The Neumann gap of a polyomino of 23 squares

· · · A · · · ·
· · B C D E F G
· · · H I J · ·
K L M N O · · ·
P Q R S T U · ·
· · · · V W · ·

With ∂ψ/∂n = 0 on the boundary of these 23 unit squares, the continuum −∇² has λ₁ = 0. Bound λ₂. Refine the bounds with high-order elements.

Bounds are rounded outwards (lower ones down, upper ones up). Widths come from the printed bounds.

Let m be the mean of ψ on a square. Over adjacent pairs, Σ(m − m′)² ≤ ∫|∇ψ|², and the variance within the squares is at most ∫|∇ψ|²/π². Adding the variances between and within them gives 1/λ₂ ≤ 1/a + 1/π², where a is the gap of the squares' graph Laplacian.

Dropping DI, EJ, NO, PQ, QR, RS, ST and VW leaves a tree. Join every pair of squares by its path. By Cauchy–Schwarz, 23/a is at most the largest total length of the paths through one link.

link | smaller side | sizes | each side's summed distances to it | total length
HN | KLMNPQRS | 8, 15 | 16, 40 | 8×15 + 15×16 + 8×40 = 680
HI | IJOTUVW | 7, 16 | 14, 43 | 7×16 + 16×14 + 7×43 = 637
CH | ABCDEFG | 7, 16 | 12, 45 | 7×16 + 16×12 + 7×45 = 619
MN | KLMPQR | 6, 17 | 9, 56 | 6×17 + 17×9 + 6×56 = 591
IO | OTUVW | 5, 18 | 8, 60 | 5×18 + 18×8 + 5×60 = 534
OT | TUVW | 4, 19 | 4, 78 | 4×19 + 19×4 + 4×78 = 464
LM | KLPQ | 4, 19 | 4, 74 | 4×19 + 19×4 + 4×74 = 448
CD | DEFG | 4, 19 | 6, 63 | 4×19 + 19×6 + 4×63 = 442
DE | EFG | 3, 20 | 3, 82 | 3×20 + 20×3 + 3×82 = 366
EF | FG | 2, 21 | 1, 102 | 2×21 + 21×1 + 2×102 = 267
TU | UW | 2, 21 | 1, 98 | 2×21 + 21×1 + 2×98 = 259
KL | KP | 2, 21 | 1, 94 | 2×21 + 21×1 + 2×94 = 251
FG | G | 1, 22 | 0, 123 | 22 + 123 = 145
UW | W | 1, 22 | 0, 119 | 22 + 119 = 141
KP | P | 1, 22 | 0, 115 | 22 + 115 = 137
TV | V | 1, 22 | 0, 100 | 22 + 100 = 122
LQ | Q | 1, 22 | 0, 96 | 22 + 96 = 118
MR | R | 1, 22 | 0, 81 | 22 + 81 = 103
AC | A | 1, 22 | 0, 72 | 22 + 72 = 94
BC | B | 1, 22 | 0, 72 | 22 + 72 = 94
IJ | J | 1, 22 | 0, 72 | 22 + 72 = 94
NS | S | 1, 22 | 0, 70 | 22 + 70 = 92

So a ≥ 23/680 and λ₂ ≥ 0.0337. The full Laplacian has the diagonal (1, 1, 4, 3, 3, 2, 1, 3, 4, 2, 2, 3, 3, 4, 3, 2, 3, 3, 3, 4, 2, 2, 2). With 0.126 taken off it, the pivots are 0.874, 0.874, 1.59, 2.24, 2.43, 1.46, 0.190, 1.99, 2.26, −0.252, 1.87, 2.34, 2.45, 4.34, 4.39, 1.20, 1.01, 0.749, 0.779, 2.50, 1.47, 1.37, 0.013. Only J's is negative, so a > 0.126 and λ₂ ≥ 0.124. From above, try a bilinear ψ with these corner values:

  ·   ·   ·  12  12   ·   ·   ·   ·
  ·   ·  10  11  11  13  18  22  24
  ·   ·  10   8   8  12  16  22  24
−20 −18 −13  −3   2   7  12   ·   ·
−20 −18 −14  −8  −3  −3  −5   ·   ·
−20 −18 −14  −9  −6  −5  −5   ·   ·
  ·   ·   ·   ·  −6  −6  −6   ·   ·

Summed from A to W, ∫|∇ψ|² = (6 + 24 + 54 + 82 + 136 + 160 + 24 + 496 + 304 + 244 + 24 + 124 + 454 + 300 + 400 + 24 + 96 + 184 + 124 + 40 + 16 + 4 + 6)/6 = 1663/3, ∫ψ² = (4764 + 3432 + 3276 + 4396 + 7900 + 13768 + 19056 + 748 + 2044 + 5092 + 13008 + 8992 + 3472 + 474 + 214 + 13008 + 9264 + 4648 + 1582 + 670 + 736 + 1192 + 1092)/36 = 30707/9 and ∫ψ = 5/2. Without its mean, ψ gives λ₂ ≤ 0.163. On triangles of diameter h, Crouzeix–Raviart elements with Liu's correction, and conforming linear ones, give these lower and upper bounds:

h | edges | lower | upper | width/upper | time
1 | 154 | 0.135 | 0.163 | 17% | 10 ms
1/2 | 584 | 0.142 | 0.154 | 7.8% | 30 ms
1/4 | 2272 | 0.1455 | 0.1497 | 2.8% | 70 ms
1/8 | 8960 | 0.1467 | 0.1484 | 1.1% | 0.6 s (also bounding λ₃ to λ₆)

The finest mesh also proves λ₃ ≥ ρ = 0.261. For a normalized trial state u of energy Λ < ρ and a field σ with div σ = −Λu and σ·n = 0 on the walls, let η² = ∫|σ − ∇u|². Lehmann–Goerisch gives 1/λ₂ ≤ 1/Λ + ρη²/(Λ²(ρ − Λ)).

degree | triangles | η² | lower | upper Λ | width/upper | time
2 | 92 | 0.0031 | 0.1427 | 0.14972 | 4.7% | 30 ms
3 | 284, graded | 4.1×10⁻⁵ | 0.147444 | 0.147539 | 0.064% | 70 ms
4 | 476, graded | 1.15×10⁻⁶ | 0.1475076 | 0.1475103 | 0.0018% | 0.2 s